Bose–Hubbard model on the triangular tube at filling 1

Each site of the infinite triangular tube (three legs, joined by a triangle of rungs at every step) holds any number of bosons, n = b†b. A site has 2 leg bonds and 2 rung bonds.
H = −Σ_leg K_ij − Σ_rung K_ij + Σ u_i, with K_ij = b_i†b_j + h.c. and u = 8n(n − 1).
Bound e, the lowest energy per site at mean density ⟨n⟩ = 1.

Bounds and percentage ranges are rounded outwards (lower ends down, upper ends up). Gaps and other percentages come from the printed numbers.

Anderson's bound writes H as a sum of overlapping cluster Hamiltonians h, each at least its lowest level. A chemical potential handles the density: replacing u by v = u − n shifts e by −1. Each h conserves N = Σ n, so small N can be diagonalized (levels at or near the minimum are rounded down, to certified floors). For the tail of large N, h is bounded by a sum of one-site floors, since ±K_ij ≤ n_i + n_j.
A leg bond has h = −K₁₂ + ¼(v₁ + v₂). On |1, 1⟩, |2, 0⟩ (symmetrized) it is [−1/2, −2; −2, 7/2]. For N = 0…2 the lowest levels are 0, −1.25, −1.3285. For whole n the floor is 2n² − 3.25n ≥ 3n − 4.5 on each end, so h ≥ 3N − 9, which is at least 0 from N = 3 on.
A rung bond has the same h as a leg bond.
So e ≥ 1 − 1.3285 − 1.3285 ≥ −1.657.

For the star of bonds around a site, let h be 0.68u − 4.09n at the centre, plus the mean of 0.16u − 0.33n − K over its 2 leg neighbours, plus the mean of 0.16u − 0.33n − K over its 2 rung neighbours. For N = 0…9 the lowest levels are 0, −4.33, −4.928, −5.349, −5.594, −5.6251, −5.135, −4.359, −3.331, −2.029. For whole n the floor is 5.44n² − 11.53n ≥ 2n − 8.09 on the centre, 0.64n² − 1.305n ≥ 2n − 4.155 on each of 2 tips and 0.64n² − 1.305n ≥ 2n − 4.155 on each of 2 tips, so h ≥ 2N − 24.71, which is at least −4.71 from N = 10 on. The stars add up to H with u replaced by u − 4.75n, so e ≥ 4.75 − 5.6251 ≥ −0.876.

Trial states bound e from above. The best Gutzwiller product of one-site states that was found has probabilities P(0), P(1), … ≈ 0.090, 0.821, 0.088, 0.001, <0.001, … with |⟨b⟩| = 0.67. From its unrounded amplitudes, on-site energy 1.466 and hopping −1.797 give e ≤ −0.331. Products of clusters of 2 sites, holding 1/2 of the leg bonds, give −0.378. A pair gas starts from n = 1 everywhere, with energy 0. Exciting a bond to (|2, 0⟩ + |0, 2⟩)/√2 costs Δ = 16, with matrix element τ = 2 on leg and rung bonds. Let ψ be the square root of a distribution that excites disjoint bonds with weight y² each, y = 0.11. As ψ ≥ 0 and no off-diagonal element of H is positive, other hops can be dropped, and a bond that is excited with probability w adds at most w(Δ − 2τ/y). The monomer–dimer recursion gives w ≥ 0.01116. With 1 and 1 bonds per site that adds at most −0.454, so e ≤ −0.454. Matrix-product states of bond dimension 2, 4, 8 and 12 give −0.479, −0.562, −0.615 and −0.640.

In the table, a cluster's bonds first have equal weights within a class, each with its share of its ends. Then each u, n and bond gets its own weight. The chemical potential is optimized for every entry. Sectors up to the listed N (lower for a row's smaller clusters) are certified one by one, on symmetric states, which hold the lowest level by Perron–Frobenius. A double star is a bond and every bond that touches it. A star's rim is the bonds among its tips. 'With all neighbours' adds every adjacent site, and all bonds among them. Gaps from the reweighted bounds to −0.640 are relative to T = 1.59, the size of the hopping energy in the matrix-product state.
clusters | sites | N ≤ | states in the largest sector | e ≥ (equal) | e ≥ (reweighted) | gap | seconds
bonds | 2, 2 | 24 | 13 | −1.657 | −1.657 | 64% | 0.1
triangles + leg bonds | 3, 2 | 6 | 7 | −1.436 | −1.436 | 50% | 0.06
4-rings | 4 | 8 | 45 | −1.081 | −1.081 | 28% | 0.03
stars | 5 | 9 | 245 | −0.931 | −0.875 | 15% | 0.3
stars with their rims | 5 | 9 | 245 | −0.963 | −0.875 | 15% | 0.4
sections 2 sites long | 6 | 11 | 392 | −0.898 | −0.898 | 16% | 0.3
double stars | 8, 7 | 17 | 58773 | −0.856 | −0.768 | 8.1% | 38
bonds with all neighbours | 8, 7 | 17 | 88605 | −0.829 | −0.759 | 7.5% | 69
triangles with all neighbours | 9 | 16 | 62634 | −0.773 | −0.731 | 5.7% | 20

Once averaged over the lattice's symmetries, a state has the same ⟨n⟩, ⟨u⟩ and ⟨K⟩ throughout each class, and reweighting exploits that. The optimum of the equally weighted triangles with all neighbours has these uncertified averages:
part | averages | its best share of the class's u or K
α: 3 sites of degree 4 | ⟨n⟩ = 1.00, ⟨u⟩ = 1.100 | 0.76
β: 6 sites of degree 3 | ⟨n⟩ = 1.00, ⟨u⟩ = 1.028 | 0.24
3 rung bonds α–α | ⟨K⟩ = 0.83 | 0.85
6 leg bonds α–β | ⟨K⟩ = 0.94 | 1.00
6 rung bonds β–β | ⟨K⟩ = 0.93 | 0.15
After reweighting, ⟨u⟩ = 1.106 on sites, ⟨K⟩ = 0.92 on rung bonds and ⟨K⟩ = 0.92 on leg bonds. Leaving the weights of n, of u or of the bonds unoptimized gives −0.763, −0.771 or −0.773. With all weights free, also making equivalent sites agree on every P(n) up to n = 4 adds nothing visible. At the reweighted optimum (−0.731) the 9-site cluster has N = 9, and P(n) ≈ 0.068, 0.864, 0.067, 0.001, <0.001, … on a site of degree 4, against 0.058, 0.884, 0.057, 0.001, <0.001, … in the matrix-product state. Thus −0.731 ≤ e ≤ −0.640, and the Gutzwiller bound is too high by 19% to 26% of T.

With the hopping scaled by s, using reweighted stars with their rims:
s | e ≥ | Gutzwiller e ≤ | its largest |⟨b⟩|
1/4 | −0.037 | 0.000 | 0
1/2 | −0.170 | 0.000 | 0
3/4 | −0.441 | −0.017 | 0.37
5/4 | −1.457 | −0.865 | 0.78
3/2 | −2.145 | −1.519 | 0.83
2 | −3.715 | −3.023 | 0.89
As e is concave in s, the true hopping energy at s = 1 is at least (−2.145 + 0.64)/0.5 = −3.01 and at most (−0.64 + 0.17)/0.5 = −0.94.